Weighted clusters for a compass-type model on the J₁–J₂ Lieb lattice, K = (1, 0.2)

Spins 1/2 with Pauli matrices σ = (X, Y, Z) sit on the infinite J₁–J₂ Lieb lattice. Its 2D cell has three sites (A1, A2, B), and B(0,1) is B shifted by (0,1) cells. Each cell's eight bonds form two symmetry classes:
class 1, K₁ = 1: x-bonds A1–B, A1–B(0,1); y-bonds A2–B, A2–B(−1,0) (first neighbours, making a connected net)
class 2, K₂ = 0.2: x-bonds A1–A2(1,0), A1–A2(0,1); y-bonds A1–A2, A1–A2(1,1) (second neighbours, making a connected net)
H = Σ K σᵞᵢσᵞⱼ counts each bond once. Here γ is the bond's own axis. Bound the ground-state energy per site, e.

Bounds are rounded outwards (lower ones down, upper ones up). Unless stated otherwise, gaps and percentages come from the printed numbers.

Let k₁, k₂ be the means of ⟨σᵞσᵞ⟩ over each class. Then e = (4/3)k₁ + (4/15)k₂. A symmetry that permutes the bonds' axes permutes X, Y and Z with them, by a rotation that includes time reversal if the permutation is odd. A site's half of its bonds splits by axis into anticommuting sums, with norms (1.2, 0.2) at A1 and (1, 1) at B. Their squares add, so e ≥ −(2/3)√(1.2² + 0.2²) − (1/3)√(1² + 1²) ≥ −1.2825.

Any state bounds e from above. These repeat a unit along the given cell vectors, perhaps with commuting or disjoint gates on top, so that interval arithmetic can evaluate them on the infinite lattice.
optimized unit | repeated by | e ≤
three unentangled spins | (1,0) (0,1) | −0.9774
three spins with 8 commuting gates exp(−iθSᶻSᶻ), one a bond, in local axes | (1,0) (0,1) | −0.9873
one 15-site cluster | (2,1) (1,−2) | −0.9852
one 15-site cluster joined by three 4-site gates | (2,−1) (1,2) | −0.9889

For Anderson's cluster bound, spread one cell's total couplings, 4 for k₁ and 0.8 for k₂, over the matching terms in a cluster, to make an operator W. Averaged over its symmetry copies, ⟨W⟩ = 3e in the ground state, so e ≥ λ/3 for its lowest eigenvalue λ. The weights can be tuned, and other terms added with weights that cancel over equivalent places, since neither changes that average. These are six of 49 clusters tried with tuned weights, each the best trade-off of bound and simplicity in its size range, except IV, picked as a weaker contrast:
I, B with its four neighbours: B, A1, A2, A1(0,−1), A2(1,0)
II, B with its four neighbours and two further sites: B, A1(0,−1), A2, A1, A2(1,0), B(−1,0), A1(−1,0)
III, A1 with its six neighbours and two further sites: A1, B, B(0,1), A2, A2(1,1), A2(1,0), A2(0,1), A1(0,1), A1(0,−1)
IV, B with its four neighbours and four further sites: B, A1, A2, A1(0,−1), A2(1,0), B(1,0), B(−1,0), B(0,1), B(0,−1)
V, A1 with its six neighbours and four further sites: A1, B, B(0,1), A2, A2(1,1), A2(1,0), A2(0,1), A1(0,1), A1(0,−1), A1(1,0), A1(−1,0)
VI, A1 with its six neighbours and six further sites: A1, B, B(0,1), A2, A2(1,1), A2(1,0), A2(0,1), A1(0,1), A1(0,−1), A1(1,0), A1(−1,0), B(−1,0), B(1,1)

The table has certified lower bounds on e, with the number of free weights in brackets. The gap is from a row's best bound to the best trial state's energy, relative to that energy's magnitude, 0.9889.
cluster | sites | bonds by class | equal weights | tuned weights | added pair terms | added four-site terms | gap | seconds
I | 5 | 4+4 | −1.0173 | none free | none free | none free | 2.9% | <0.1
II | 7 | 6+5 | −1.0277 | −1.0134 (9) | −1.0099 (33) | not run | 2.1% | 0.8
III | 9 | 8+8 | −1.0075 | −1.0034 (6) | −0.9995 (21) | not run | 1.1% | 0.6
IV | 9 | 8+4 | −1.1711 | −1.0148 (1) | −1.0049 (3) | not run | 1.6% | 0.3
V | 11 | 8+12 | −1.0194 | −1.0019 (8) | −0.9948 (48) | not run | 0.60% | 9
VI | 13 | 12+12 | −1.0155 | −1.0000 (10) | −0.9940 (69) | not run | 0.52% | 67
On VI, tuned weights close 58% of the gap from −1.0155 and added pair terms 23%.

Number the sites of III from 1 to 9. Each row's terms share its weight evenly.
for | terms | equal weight | mean in a ground state of that W | tuned weight
k₁ | 1–2, 1–3 | 1 | −0.692 | 1.24
k₁ | 2–4, 3–5 | 1 | −0.651 | 0.97
k₁ | 2–6, 3–7 | 1 | −0.652 | 0.96
k₁ | 2–9, 3–8 | 1 | −0.694 | 0.83
k₂ | 1–4, 1–5 | 0.2 | −0.251 | 0.33
k₂ | 1–6, 1–7 | 0.2 | −0.515 | 0.17
k₂ | 4–9, 5–8 | 0.2 | −0.519 | 0.17
k₂ | 6–9, 7–8 | 0.2 | −0.384 | 0.13
Equal weights let k₂ be −0.519 on 4–9 but −0.251 on the equivalent 1–4. Tuning gives these two terms the weights 0.085 and 0.17, and both means become −0.400 in a mixture of the tuned W's lowest states. With these rounded weights, interval Cholesky factorization proves W ≥ −3.0104, so e ≥ −1.0035. The table's −1.0034 comes from a separate certificate, with the weights tuned to seven decimals.

That optimum still tells apart operators that the lattice makes equivalent. Added terms equalize the sets (a), (b) and (c) in turn, each the best of up to four tried, using seven of the 15 further free weights.
set | added terms | mean just before its turn | weight
(a) | X₁X₈, X₁X₉ | 0.814 | −0.33
(a) | Y₄Y₆, Y₅Y₇ | 0.863 | 0.33
(b) | Y₁Y₂, Y₁Y₃ | 0.366 | −0.1
(b) | X₂X₄, X₃X₅ | 0.393 | 0.06
(b) | X₂X₆, X₃X₇ | 0.409 | 0.07
(b) | Y₃Y₈, Y₂Y₉ | 0.360 | −0.03
(c) | X₁X₄, X₁X₅ | −0.387 | 0.05
(c) | Y₁Y₆, Y₁Y₇ | −0.378 | 0.07
(c) | Y₅Y₈, Y₄Y₉ | −0.378 | −0.01
(c) | X₇X₈, X₆X₉ | −0.395 | −0.11
The eight earlier weights are now 1.27, 0.97, 0.97, 0.79, 0.3, 0.25, 0.08, 0.17. With this rounding, W ≥ −2.9997, so e ≥ −0.9999, a gain of 0.0036. With unrounded weights, the three steps bring 60%, 33% and 7% of the gain. The table's −0.9995 comes from a separate certificate, with all 21 free weights tuned to seven decimals.

The best lower bound is the table's entry for VI with added pair terms, whose certificate isn't printed. So −0.9940 ≤ e ≤ −0.9889, which is 0.0115 to 0.0166 below the unentangled state's −0.9774. Diagonalizing 12 sites with periods (2,0) (1,−2) gives an uncertified −0.9980, which the lower bound rules out for the infinite lattice.
uncertified mean | optimum of cluster VI | best trial state | difference × coefficient in e
k₁ | −0.6746 | −0.6795 | −0.0065
k₂ | −0.3541 | −0.3111 | 0.0115
The last column adds up to 0.0050, which differs from cluster VI's gap of 0.0051 owing to rounding.

Retuning cluster V, without added terms, at other values of K₂ gives these bounds, beside its uncertified means:
K₂ | e ≥ | k₁ | k₂
−0.4 | −1.1233 | −0.64 | 0.50
−0.2 | −1.0019 | −0.67 | 0.39
0 | −0.9429 | −0.71 | 0.00
0.4 | −1.1233 | −0.64 | −0.50
0.6 | −1.2616 | −0.63 | −0.53
1 | −1.5542 | −0.61 | −0.56
Used as a trial state at another K₂, the original ground state has energy e + ((4/3)k₂)(K₂ − 0.2), which can't be below that row's bound. Since e ≤ −0.9889, K₂ = 0.4 gives k₂ ≥ (−1.1233 + 0.9889)/(4/15) ≥ −0.504 and K₂ = 0 gives k₂ ≤ (−0.9429 + 0.9889)/(−4/15) ≤ −0.172.